Is the CCSD density matrix that of any state? The cyanide ion (CN⁻) at 1.7 Å, (8e, 7o)

The bond is stretched from 1.18 to 1.7 Å. H is the Coulomb Hamiltonian of 8 electrons in the 7 natural orbitals of a ¹A₁ CASSCF/cc-pVDZ solution, with 3 inner orbitals (3 a₁) kept full. This finite model is defined by its integrals in double precision, and its lower bounds say nothing about the continuum.

Orbitals (C2v labels; main atomic weights):
1 (a₁): σ on C; C 2s 86%
2 (a₁): σ; N 2p 55%, C 2p 42%
3 (b₁), 4 (b₂): π; N 2p 60%, C 2p 39%
5 (b₁), 6 (b₂): π*; C 2p 59%, N 2p 40%
7 (a₁): σ*; C 2p 48%, N 2p 35%

The determinant Φ with occupations |2222000⟩ lies at −92.0199 hartree. E is H's lowest singlet eigenvalue, in millihartree (mEh) from there, and −E will be called the correlation energy. Which positivity conditions do the CCSD moments break, and does that take the CCSD energy below E?

Energy bounds are rounded outwards (lower ones down, upper ones up), and the Hartree–Fock, MP2, CCSD and CCSD(T) energies towards E. The bounds' gaps, and the percentages that follow, come from the printed numbers.

⟨H⟩ is linear in the one- and two-electron density matrices (the moments), so its minimum under conditions that every state obeys is a lower bound, here certified in interval arithmetic. The minimizing moments are called the optimum. With annihilators a, occupations n = a†a and their total N, ⟨B†B⟩ ≥ 0 for any linear combination B of monomials aa (D), a†a† (Q) or a†a (G). For aaa (T1) or a†aa (T2), the three-electron terms cancel in ⟨B†B + BB†⟩ ≥ 0. The moments are spin-invariant, and obey the sum rules ⟨X(N − 8)⟩ = ⟨XS_z⟩ = 0 for X = 1 or a†a.

Full CI (142 ¹A₁ functions) gives a state Ψ with the leading weights |2222000⟩ 0.799, |2202200⟩ 0.044, |2220020⟩ 0.044, |2211110⟩ 0.039, |2112101⟩ 0.017, |2121011⟩ 0.017. Ψ proves E ≤ −224.03 and is numerically exact, so a lower bound's gap to that is its own slack. MP2, CCSD (iterated from the CISD amplitudes) and CCSD(T) are floating-point values for the same H, on the restricted Hartree–Fock solution that Φ relaxes to. Its HOMO–LUMO gap is 0.45 hartree. In mEh from Φ, it lies at −1.89, MP2 at −232.88, CCSD at −212.79 and CCSD(T) at −219.08.

The CCSD moments are symmetrized matrix elements between its left (Λ) and right states. They obey the sum rules and give its energy, but since the two states differ, squares need not be positive. Like the optima, they are uncertified. In this selection, n with no arrow counts both spins, and S is an orbital's spin.
rounded mean of | Ψ | CCSD | DQG+T1+T2 | DQG
n₁ | 1.986 | 1.989 | 1.985 | 1.975
n₂ | 1.926 | 1.934 | 1.922 | 1.911
n₃ | 1.821 | 1.829 | 1.813 | 1.800
n₄ | 1.821 | 1.850 | 1.813 | 1.800
n₅ | 0.185 | 0.174 | 0.193 | 0.214
n₆ | 0.185 | 0.155 | 0.193 | 0.214
n₇ | 0.077 | 0.069 | 0.081 | 0.087
a†₅↑a†₅↓a₃↓a₃↑ | −0.219 | −0.224 | −0.221 | −0.236
a†₇↑a†₇↓a₂↓a₂↑ | −0.117 | −0.115 | −0.122 | −0.143
a†₅↑a†₅↓a₁↓a₁↑ | −0.048 | −0.041 | −0.049 | −0.064
S₃·S₄ | −0.027 | −0.030 | −0.030 | −0.039
S₃·S₅ | −0.022 | −0.013 | −0.021 | −0.020

An eigenvalue is the least value of a condition's mean square over B with coefficients of norm 1. For the CCSD moments:
condition | eigenvalue | its operator B
D | −0.0028 | 0.76 a₆↓a₆↑ − 0.61 a₅↓a₅↑ + 0.16 a₄↓a₄↑ − 0.14 a₃↓a₃↑ + …
Q | −0.0031 | 0.80 a†₄↑a†₄↓ − 0.56 a†₃↑a†₃↓ + 0.17 a†₆↑a†₆↓ − 0.12 a†₅↑a†₅↓ + …
G | −0.0028 | 0.53 a†₄↑a₆↑ + 0.53 a†₄↓a₆↓ + 0.40 a†₃↑a₅↑ + 0.40 a†₃↓a₅↓ − 0.20 a†₂↑a₇↑ + …
T1 | −0.0026 | 0.75 a₆↓a₆↑a₁↑ − 0.60 a₅↓a₅↑a₁↑ + 0.16 a₄↓a₄↑a₁↑ − 0.14 a₃↓a₃↑a₁↑ + …
T2 | −0.0063 | 0.45 n₅↑a₃↑ + 0.40 n₅↓a₃↑ − 0.32 a†₃↓a₅↓a₅↑ − 0.23 a†₇↑a₅↑a₂↑ − 0.23 a†₆↑a₅↑a₄↑ + …

CCSD violates D, for example on orbitals 3, 4 [π] and 5, 6 [π*]. Take B₁ = a₄↓a₃↑, B₂ = a₄↑a₃↓ and B₃ = a₆↓a₅↑.
rounded mean of | Ψ | CCSD
B₁†B₁ = n₃↑n₄↓ | 0.8514 | 0.8596
B₂†B₂ = n₃↓n₄↑ | 0.8514 | 0.8596
B₃†B₃ = n₅↑n₆↓ | 0.0315 | 0.0200
B₁†B₂ = a†₃↑a†₄↓a₄↑a₃↓ | −0.0178 | −0.0203
B₁†B₃ = a†₃↑a†₄↓a₆↓a₅↑ | 0.1173 | 0.1046
B₂†B₃ = a†₃↓a†₄↑a₆↓a₅↑ | −0.0787 | −0.0885
For B = B₁ − B₂ − 9B₃, the last column gives ⟨B†B⟩ = 0.8596 + 0.8596 + 81×0.0200 + 2×0.0203 − 18×0.1046 − 18×0.0885 = −0.0960, against 0.7619 in Ψ.

CCSD violates Q, for example on orbitals 4 [π] and 6 [π*]. Take B₁ = a†₆↑a†₆↓ and B₂ = a†₄↑a†₄↓.
rounded mean of | Ψ | CCSD
B₁†B₁ = (1−n₆↑)(1−n₆↓) = 1 − n₆↑ − n₆↓ + n₆↑n₆↓ | 0.8764 | 0.8920
B₂†B₂ = (1−n₄↑)(1−n₄↓) = 1 − n₄↑ − n₄↓ + n₄↑n₄↓ | 0.0588 | 0.0445
B₁†B₂ = a₆↓a₆↑a†₄↑a†₄↓ = a†₄↑a†₄↓a₆↓a₆↑ | −0.2187 | −0.2035
In the last column the cross term's size exceeds the Cauchy–Schwarz limit √(0.8920×0.0445) = 0.1992. For B = B₁ + 4B₂, ⟨B†B⟩ = 0.8920 + 16×0.0445 − 8×0.2035 = −0.0240, against 0.0676 in Ψ.

CCSD violates G, for example on orbitals 3, 4 [π] and 5, 6 [π*]. Take B₁ = a†₅↑a₄↓ and B₂ = a†₃↑a₆↓.
rounded mean of | Ψ | CCSD
B₁†B₁ = n₄↓(1−n₅↑) = n₄↓ − n₄↓n₅↑ | 0.8430 | 0.8499
B₂†B₂ = (1−n₃↑)n₆↓ = n₆↓ − n₃↑n₆↓ | 0.0254 | 0.0122
B₁†B₂ = a†₄↓a₅↑a†₃↑a₆↓ = −a†₃↑a†₄↓a₆↓a₅↑ | −0.1173 | −0.1046
In the last column the cross term's size exceeds the Cauchy–Schwarz limit √(0.8499×0.0122) = 0.1018. For B = B₁ + 8B₂, ⟨B†B⟩ = 0.8499 + 64×0.0122 − 16×0.1046 = −0.0429, against 0.5918 in Ψ.

CCSD violates T1, for example on orbitals 1 [σ on C], 3, 4 [π] and 5, 6 [π*]. Take B₁ = a₄↓a₄↑a₁↑, B₂ = a₃↓a₃↑a₁↑, B₃ = a₅↓a₅↑a₁↑ and B₄ = a₆↓a₆↑a₁↑ (braces are anticommutators).
rounded mean of | Ψ | CCSD
{B₁†, B₁} = n₁↑n₄↑n₄↓ + (1−n₁↑)(1−n₄↑)(1−n₄↓) = 1 − n₁↑ − n₄↑ − n₄↓ + n₁↑n₄↑ + n₁↑n₄↓ + n₄↑n₄↓ | 0.8732 | 0.8890
{B₂†, B₂} = n₁↑n₃↑n₃↓ + (1−n₁↑)(1−n₃↑)(1−n₃↓) | 0.8732 | 0.8792
{B₃†, B₃} = n₁↑n₅↑n₅↓ + (1−n₁↑)(1−n₅↑)(1−n₅↓) | 0.0619 | 0.0585
{B₄†, B₄} = n₁↑n₆↑n₆↓ + (1−n₁↑)(1−n₆↑)(1−n₆↓) | 0.0619 | 0.0472
{B₁†, B₂} = [n₁↑ + (1−n₁↑)]a†₄↑a†₄↓a₃↓a₃↑ = a†₄↑a†₄↓a₃↓a₃↑ | 0.0100 | 0.0111
{B₁†, B₃} = [n₁↑ + (1−n₁↑)]a†₄↑a†₄↓a₅↓a₅↑ = a†₄↑a†₄↓a₅↓a₅↑ | −0.0227 | −0.0229
{B₁†, B₄} = [n₁↑ + (1−n₁↑)]a†₄↑a†₄↓a₆↓a₆↑ = a†₄↑a†₄↓a₆↓a₆↑ | −0.2187 | −0.2035
{B₂†, B₃} = [n₁↑ + (1−n₁↑)]a†₃↑a†₃↓a₅↓a₅↑ = a†₃↑a†₃↓a₅↓a₅↑ | −0.2187 | −0.2238
{B₂†, B₄} = [n₁↑ + (1−n₁↑)]a†₃↑a†₃↓a₆↓a₆↑ = a†₃↑a†₃↓a₆↓a₆↑ | −0.0227 | −0.0223
{B₃†, B₄} = [n₁↑ + (1−n₁↑)]a†₅↑a†₅↓a₆↓a₆↑ = a†₅↑a†₅↓a₆↓a₆↑ | 0.0124 | 0.0132
For B = B₁ − B₂ − 4B₃ + 5B₄, the last column gives ⟨B†B + BB†⟩ = 0.8890 + 0.8792 + 16×0.0585 + 25×0.0472 − 2×0.0111 + 8×0.0229 − 10×0.2035 − 8×0.2238 + 10×0.0223 − 40×0.0132 = −0.0852, against 0.2403 in Ψ.

CCSD violates T2, for example on orbitals 1 [σ on C], 3, 4 [π] and 5, 6 [π*]. Take B₁ = a†₅↓a₄↑a₁↑, B₂ = a†₁↓a₆↑a₃↑, B₃ = a†₁↓a₅↑a₄↑ and B₄ = a†₃↓a₆↑a₁↑, with {B₁†, B₂} = {B₃†, B₄} = 0.
rounded mean of | Ψ | CCSD
{B₁†, B₁} = n₁↑n₄↑(1−n₅↓) + (1−n₁↑)(1−n₄↑)n₅↓ = n₅↓ + n₁↑n₄↑ − n₁↑n₅↓ − n₄↑n₅↓ | 0.83973 | 0.84638
{B₂†, B₂} = (1−n₁↓)n₃↑n₆↑ + n₁↓(1−n₃↑)(1−n₆↑) | 0.07241 | 0.07900
{B₃†, B₃} = (1−n₁↓)n₄↑n₅↑ + n₁↓(1−n₄↑)(1−n₅↑) | 0.07241 | 0.06815
{B₄†, B₄} = n₁↑(1−n₃↓)n₆↑ + (1−n₁↑)n₃↓(1−n₆↑) | 0.02843 | 0.01485
{B₁†, B₃} = [n₄↑ + (1−n₄↑)]a†₁↑a†₁↓a₅↓a₅↑ = a†₁↑a†₁↓a₅↓a₅↑ | −0.04837 | −0.04098
{B₁†, B₄} = −[n₁↑ + (1−n₁↑)]a†₃↓a†₄↑a₆↑a₅↓ = −a†₃↓a†₄↑a₆↑a₅↓ | −0.11733 | −0.10458
{B₂†, B₃} = [(1−n₁↓) + n₁↓]a†₃↑a†₆↑a₅↑a₄↑ = a†₃↑a†₆↑a₅↑a₄↑ | 0.05719 | 0.05631
{B₂†, B₄} = −[n₆↑ + (1−n₆↑)]a†₃↑a†₃↓a₁↓a₁↑ = −a†₃↑a†₃↓a₁↓a₁↑ | −0.01298 | −0.01172
For B = B₁ + 2B₂ − B₃ + 8B₄, the last column gives ⟨B†B + BB†⟩ = 0.84638 + 4×0.07900 + 0.06815 + 64×0.01485 + 2×0.04098 − 16×0.10458 − 4×0.05631 − 32×0.01172 = −0.01067, against 0.59664 in Ψ.

The lower bounds L are:
conditions | L | gap over −E | seconds
DQ | −1391.78 | 521% | 0.09
DQG | −241.91 | 8.0% | 0.1
DQG+T1 | −237.21 | 5.9% | 0.3
DQG+T1+T2 | −227.63 | 1.6% | 1
Each comes with an identity ⟨H⟩ − L = a sum of squares, which holds for any moments that obey the sum rules. Split by condition, the certificates found give, in mEh:
certificate | moments | D | Q | G | T1 | T2 | rounding | ⟨H⟩ − L
DQ | Ψ | 254.47 | 913.27 | – | – | – | 0.01 | 1167.75
DQ | CCSD | 252.46 | 926.54 | – | – | – | −0.01 | 1178.99
DQG | Ψ | 0.38 | 3.68 | 13.81 | – | – | 0.01 | 17.88
DQG | CCSD | 0.20 | 3.50 | 25.42 | – | – | 0.00 | 29.12
DQG+T1 | Ψ | 0.14 | 1.08 | 7.84 | 4.12 | – | 0.00 | 13.18
DQG+T1 | CCSD | 0.06 | 0.77 | 21.32 | 2.29 | – | −0.02 | 24.42
DQG+T1+T2 | Ψ | 0.00 | 0.03 | 1.01 | 0.00 | 2.54 | 0.02 | 3.60
DQG+T1+T2 | CCSD | 0.00 | 0.16 | 5.68 | 0.00 | 9.01 | −0.01 | 14.84

CCSD is at least 11.24 mEh above E (about 5.0% of −E), although no state has its moments. CCSD(T) is at least 4.95 mEh above E (about 2.2% of −E). Only DQG+T1+T2 shows that MP2 is below E, and puts it at least 5.25 mEh below (about 2.3% of −E).